The ground-state spin of V₁₅ as a triangle between two hexagons

All 15 sites are V⁴⁺ (s = 1/2). H = Σ J Sᵢ·Sⱼ over 24 bonds (model values, cm⁻¹):
J = 550 on 1–2, 3–4, 5–6, 7–8, 9–10, 11–12
J = 200 on 1–3, 1–5, 3–5, 7–9, 7–11, 9–11
J = 100 on 1–6, 2–3, 2–13, 4–5, 4–14, 6–15, 7–12, 8–9, 8–13, 10–11, 10–14, 12–15
Without diagonalizing, which total spin from 1/2 to 15/2 has the least energy E(S)? M is the total Sᶻ.

Bounds are rounded outwards (lower ones down, upper ones up) unless marked “about”. Differences and the percentage come from the printed bounds.

Lieb–Mattis fails on the loop 1–2–3–1, with its 3 antiferromagnetic bonds. A best collinear state turns 2, 3, 6, 8, 9, 12, 14 down and frustrates 1–5, 2–3, 4–5, 7–11, 8–9, 10–11, for an energy −1425 + 2×200 = −1025 and |M| = 1/2.

S(A) sums the spins on the sites A, and a ⊗ b → c gives the sizes of two spins and of their sum. In a coupled state Sᵢ acts as gᵢS(A) (projection theorem), with g = 1 at first. Joining A to B adds the energy K times the product S(A)·S(B), where K = Σ J gᵢgⱼ over the bonds between them:
  S₅ with S₆, 1/2 ⊗ 1/2 → 0: product (0 − 0.75 − 0.75)/2 = −0.75, K = 550, energy −412.5.
  S₁₁ with S₁₂, 1/2 ⊗ 1/2 → 0: product (0 − 0.75 − 0.75)/2 = −0.75, K = 550, energy −412.5.
  S₁ with S₂, 1/2 ⊗ 1/2 → 0: product (0 − 0.75 − 0.75)/2 = −0.75, K = 550, energy −412.5.
  S₇ with S₈, 1/2 ⊗ 1/2 → 0: product (0 − 0.75 − 0.75)/2 = −0.75, K = 550, energy −412.5.
  S₃ with S₄, 1/2 ⊗ 1/2 → 0: product (0 − 0.75 − 0.75)/2 = −0.75, K = 550, energy −412.5.
  S₁₃ with S₁₅, 1/2 ⊗ 1/2 → 0: product (0 − 0.75 − 0.75)/2 = −0.75, K = 0, energy 0.
  S₉ with S₁₀, 1/2 ⊗ 1/2 → 0: product (0 − 0.75 − 0.75)/2 = −0.75, K = 550, energy −412.5.
So min E ≤ −6×412.5 = −2475, with S = 1/2 carried by S₁₄. A matrix-product state certifies E(1/2) ≤ −2511.3. Any sector with a lower bound above that is out.

Split H − 500M into solvable pieces, whose minima add up to a lower bound. M′ is a piece's own M:
  350 S₁·S₂ − 350M′ is least at 1/2 ⊗ 1/2 → 0: 350×(−0.75) − 350×0 = −262.5; likewise S₃·S₄, S₅·S₆, S₇·S₈, S₉·S₁₀ and S₁₁·S₁₂
  100 S₂·S(1,13) − 150M′ is least at 1/2 ⊗ 1 → 1/2: 100×(−1) − 150×(1/2) = −175; likewise S₄·S(3,14), S₆·S(5,15), S₈·S(7,13), S₁₀·S(9,14) and S₁₂·S(11,15)
  50 S(1,2,3)² is least at spin 1/2: 50×0.75 = 37.5; likewise S(1,5,6)², S(3,4,5)², S(7,8,9)², S(7,11,12)² and S(9,10,11)²
  50 S(1,3,5)² is least at spin 1/2: 50×0.75 = 37.5; likewise S(7,9,11)²
Bonds in several pieces get their full J: 350 + 2×100 = 550 on 1–2; 2×100 = 200 on 1–3 (and bonds equivalent by symmetry). The pieces' fields total 350 + 150 = 500 on 1…12; 2×150 = 300 on 13, 14, 15. The field missing on single spins costs at most 3×200×(1/2) = 300. Subtract the squares' s(s+1) terms, 900. The sum is −6×262.5 − 6×175 + 6×37.5 + 2×37.5 − 300 − 900 = −3525, so at M = S, E(S) ≥ −3525 + 500S. That reaches −2511.3 at S ≈ 2.03, and excludes S ≥ 5/2.

A moment bound minimizes ⟨H⟩ requiring only ⟨O†O⟩ ≥ 0 for spin polynomials O of a given degree (at degree 3, scalars and vectors on connected sites), and that S² acts as S(S+1) in the moments used. Optimality adds two facts about a sector's lowest state: ⟨[H, Sᵢ·Sⱼ×Sₖ]⟩ = 0, and ⟨[O, [H, O]]⟩ ≥ 0 for O = Σ c Sᵢ·Sⱼ. Certified bounds on E(S) (costs are for S = 1/2):
S | multiplets | degree 1 (19 moments, <0.1 s) ≥ | degree 2 (712, 7 s) ≥ | + optimality (712, 13 s) ≥ | + degree 3 (1902, 25 s) ≥ | trial ≤
1/2 | 1430 | −3165.2 | −2511.8 | −2511.7 | −2511.4 | −2511.3
3/2 | 2002 | −3086.3 | −2507.7 | −2507.7 | −2507.4 | −2507.3
The spins not listed are already excluded.

Degree 1 removes none; degree 2 removes S = 3/2. E(1/2) is enclosed to 0.1 cm⁻¹ (0.0040% of 2511.3). So the ground state has S = 1/2, as the collinear state suggests. The lowest level of another spin lies between −2507.4 + 2511.3 = 3.9 and −2507.3 + 2511.4 = 4.1 cm⁻¹ higher. In H − hM, no higher spin crosses before h = 3.9 cm⁻¹, about 4.2 T at g = 2 (0.9337 cm⁻¹ per tesla).

Uncertified, symmetrized ⟨Sᵢ·Sⱼ⟩ at S = 1/2 in the last relaxation (trial state in brackets), for one bond of each symmetry class: −0.74 (−0.74) on 1–2, −0.04 (−0.04) on 1–3, 0.04 (0.04) on 1–6, −0.09 (−0.09) on 2–13.